Kerr modes with frequency doubling on two triangles that share a side

The a are boson annihilation operators, with no limit on the numbers n = a†a. Enclose the lowest eigenvalue E₀ of
  (a) H = −4a₁†a₁ − 2a₂†a₂ − 2a₃†a₃ − 4a₄†a₄ + 3a₁†²a₁² + 2a₂†²a₂² + 2a₃†²a₃² + 3a₄†²a₄² − (12a₁² + 6a₂² + 6a₃² + 12a₄² + 3a₂†²a₁ + 3a₃†²a₁ + 2a₃†²a₂ + 3a₄†²a₂ + 3a₄†²a₃ + h.c.)
  (b) H = 4a₁†a₁ + 4a₂†a₂ + 4a₃†a₃ − 2a₄†a₄ + 2a₁†²a₁² + 3a₂†²a₂² + 3a₃†²a₃² + 3a₄†²a₄² − (4a₁² + 4a₂² + 4a₃² + 12a₄² + 4a₂†²a₁ + 4a₃†²a₁ + 6a₃†²a₂ + 2a₄†²a₂ + 2a₄†²a₃ + h.c.)
  (c) H = −2a₁†a₁ + 4a₃†a₃ − 2a₄†a₄ + a₁†²a₁² + 3a₂†²a₂² + 3a₃†²a₃² + a₄†²a₄² − (6a₂² + a₂†²a₁ + a₃†²a₁ + 4a₃†²a₂ + a₄†²a₂ + a₄†²a₃ + h.c.)
  (d) H = a₁†a₁ + 6a₂†a₂ + 6a₃†a₃ + a₄†a₄ + a₁†²a₁² + a₂†²a₂² + a₃†²a₃² + 3a₄†²a₄² − (3a₂†²a₁ + 3a₃†²a₁ + a₃†²a₂ + 3a₄†²a₂ + 3a₄†²a₃ + h.c.)

Bounds are rounded outwards (lower ones down, upper ones up). Percentages come from the rounded numbers as printed.

(a) With |A|² = A†A, put each term that changes the n's into a square:
  (3/4)|4a₁ − a₂²|² = 12a₁†a₁ + (3/4)a₂†²a₂² − (3a₂†²a₁ + h.c.)
  (1/2)|6a₁ − a₃²|² = 18a₁†a₁ + (1/2)a₃†²a₃² − (3a₃†²a₁ + h.c.)
  (1/2)|4a₂ − a₃²|² = 8a₂†a₂ + (1/2)a₃†²a₃² − (2a₃†²a₂ + h.c.)
  (3/4)|4a₂ − a₄²|² = 12a₂†a₂ + (3/4)a₄†²a₄² − (3a₄†²a₂ + h.c.)
  |3a₃ − a₄²|² = 9a₃†a₃ + a₄†²a₄² − (3a₄†²a₃ + h.c.)
  (6/5)|−10 + a₁²|² = 120 + (6/5)a₁†²a₁² − (12a₁² + h.c.)
  (1/2)|−12 + a₂²|² = 72 + (1/2)a₂†²a₂² − (6a₂² + h.c.)
  (6/11)|−11 + a₃²|² = 66 + (6/11)a₃†²a₃² − (6a₃² + h.c.)
  (12/11)|−11 + a₄²|² = 132 + (12/11)a₄†²a₄² − (12a₄² + h.c.)
Since a†²a² = n(n − 1), what is left is −390 and a function of each whole number n:
  (9/5)n₁(n₁ − 1) − 34n₁ ≥ −178, at n₁ = 10
  (3/4)n₂(n₂ − 1) − 22n₂ ≥ −345/2, at n₂ = 15
  (5/11)n₃(n₃ − 1) − 11n₃ ≥ −793/11, at n₃ = 13
  (7/44)n₄(n₄ − 1) − 4n₄ ≥ −299/11, at n₄ = 13
The squares are nonnegative, so adding all this gives E₀ ≥ −839.7728.

For an upper bound, take coherent states with α = (3, 3.5, 3.5, 3.5), which replace each a and a† by its α. Then ⟨H⟩ = −4·9 − 2·12.25 − 2·12.25 − 4·12.25 + 3·81 + 2·150.0625 + 2·150.0625 + 3·150.0625 − 24·9 − 12·12.25 − 12·12.25 − 24·12.25 − 6·36.75 − 6·36.75 − 4·42.875 − 6·42.875 − 6·42.875 = −771.5625.

Hence −839.7728 ≤ E₀ ≤ −771.5625, a gap of 8.8% of the trial energy's depth below the vacuum (at 0).

(b) Take
  (4/3)|3a₁ − a₂²|² = 12a₁†a₁ + (4/3)a₂†²a₂² − (4a₂†²a₁ + h.c.)
  |4a₁ − a₃²|² = 16a₁†a₁ + a₃†²a₃² − (4a₃†²a₁ + h.c.)
  (3/2)|4a₂ − a₃²|² = 24a₂†a₂ + (3/2)a₃†²a₃² − (6a₃†²a₂ + h.c.)
  (2/3)|3a₂ − a₄²|² = 6a₂†a₂ + (2/3)a₄†²a₄² − (2a₄†²a₂ + h.c.)
  (2/3)|3a₃ − a₄²|² = 6a₃†a₃ + (2/3)a₄†²a₄² − (2a₄†²a₃ + h.c.)
  (1/2)|−8 + a₁²|² = 32 + (1/2)a₁†²a₁² − (4a₁² + h.c.)
  (2/5)|−10 + a₂²|² = 40 + (2/5)a₂†²a₂² − (4a₂² + h.c.)
  (2/5)|−10 + a₃²|² = 40 + (2/5)a₃†²a₃² − (4a₃² + h.c.)
  (3/2)|−8 + a₄²|² = 96 + (3/2)a₄†²a₄² − (12a₄² + h.c.)
What is left is −208 and
  (3/2)n₁(n₁ − 1) − 24n₁ ≥ −108, at n₁ = 8
  (19/15)n₂(n₂ − 1) − 26n₂ ≥ −440/3, at n₂ = 11
  (1/10)n₃(n₃ − 1) − 2n₃ ≥ −11, at n₃ = 10
  (1/6)n₄(n₄ − 1) − 2n₄ ≥ −7, at n₄ = 6
So E₀ ≥ −1442/3 ≥ −480.6667.

For an upper bound, take coherent states with α = (3, 3, 3.5, 3). Then ⟨H⟩ = 4·9 + 4·9 + 4·12.25 − 2·9 + 2·81 + 3·81 + 3·150.0625 + 3·81 − 8·9 − 8·9 − 8·12.25 − 24·9 − 8·27 − 8·36.75 − 12·36.75 − 4·27 − 4·31.5 = −441.8125.

Hence −480.6667 ≤ E₀ ≤ −441.8125, a gap of 8.8% of the trial energy's depth below the vacuum (at 0).

(c) Take
  (1/2)|2a₁ − a₂²|² = 2a₁†a₁ + (1/2)a₂†²a₂² − (a₂†²a₁ + h.c.)
  (1/3)|3a₁ − a₃²|² = 3a₁†a₁ + (1/3)a₃†²a₃² − (a₃†²a₁ + h.c.)
  (2/3)|3a₂ − 2a₃²|² = 6a₂†a₂ + (8/3)a₃†²a₃² − (4a₃†²a₂ + h.c.)
  (1/2)|2a₂ − a₄²|² = 2a₂†a₂ + (1/2)a₄†²a₄² − (a₄†²a₂ + h.c.)
  (1/4)|4a₃ − a₄²|² = 4a₃†a₃ + (1/4)a₄†²a₄² − (a₄†²a₃ + h.c.)
  (3/2)|−4 + a₂²|² = 24 + (3/2)a₂†²a₂² − (6a₂² + h.c.)
What is left is −24 and
  n₁(n₁ − 1) − 7n₁ ≥ −16, at n₁ = 4
  n₂(n₂ − 1) − 8n₂ ≥ −20, at n₂ = 4
  nothing on site 3
  (1/4)n₄(n₄ − 1) − 2n₄ ≥ −5, at n₄ = 4
So E₀ ≥ −65.

For an upper bound, take coherent states with α = (1.8, 2, 1.8, 2.2). Then ⟨H⟩ = −2·3.24 + 4·3.24 − 2·4.84 + 10.4976 + 3·16 + 3·10.4976 + 23.4256 − 12·4 − 2·7.2 − 2·5.832 − 8·6.48 − 2·9.68 − 2·8.712 = −52.472.

Hence −65 ≤ E₀ ≤ −52.472, a gap of 24% of the trial energy's depth below the vacuum (at 0).

(d) Take
  (3/4)|4a₁ − a₂²|² = 12a₁†a₁ + (3/4)a₂†²a₂² − (3a₂†²a₁ + h.c.)
  (3/4)|4a₁ − a₃²|² = 12a₁†a₁ + (3/4)a₃†²a₃² − (3a₃†²a₁ + h.c.)
  (1/4)|4a₂ − a₃²|² = 4a₂†a₂ + (1/4)a₃†²a₃² − (a₃†²a₂ + h.c.)
  (3/2)|2a₂ − a₄²|² = 6a₂†a₂ + (3/2)a₄†²a₄² − (3a₄†²a₂ + h.c.)
  (3/2)|2a₃ − a₄²|² = 6a₃†a₃ + (3/2)a₄†²a₄² − (3a₄†²a₃ + h.c.)
What is left is
  n₁(n₁ − 1) − 23n₁ ≥ −144, at n₁ = 12
  (1/4)n₂(n₂ − 1) − 4n₂ ≥ −18, at n₂ = 8
  nothing on site 3
  n₄ ≥ 0, at n₄ = 0
So E₀ ≥ −162.

For an upper bound, take coherent states with α = (3.2, 3.4, 3.6, 2.6). Then ⟨H⟩ = 10.24 + 6·11.56 + 6·12.96 + 6.76 + 104.8576 + 133.6336 + 167.9616 + 3·45.6976 − 6·36.992 − 6·41.472 − 2·44.064 − 6·22.984 − 6·24.336 = −135.1664.

Hence −162 ≤ E₀ ≤ −135.1664, a gap of 20% of the trial energy's depth below the vacuum (at 0).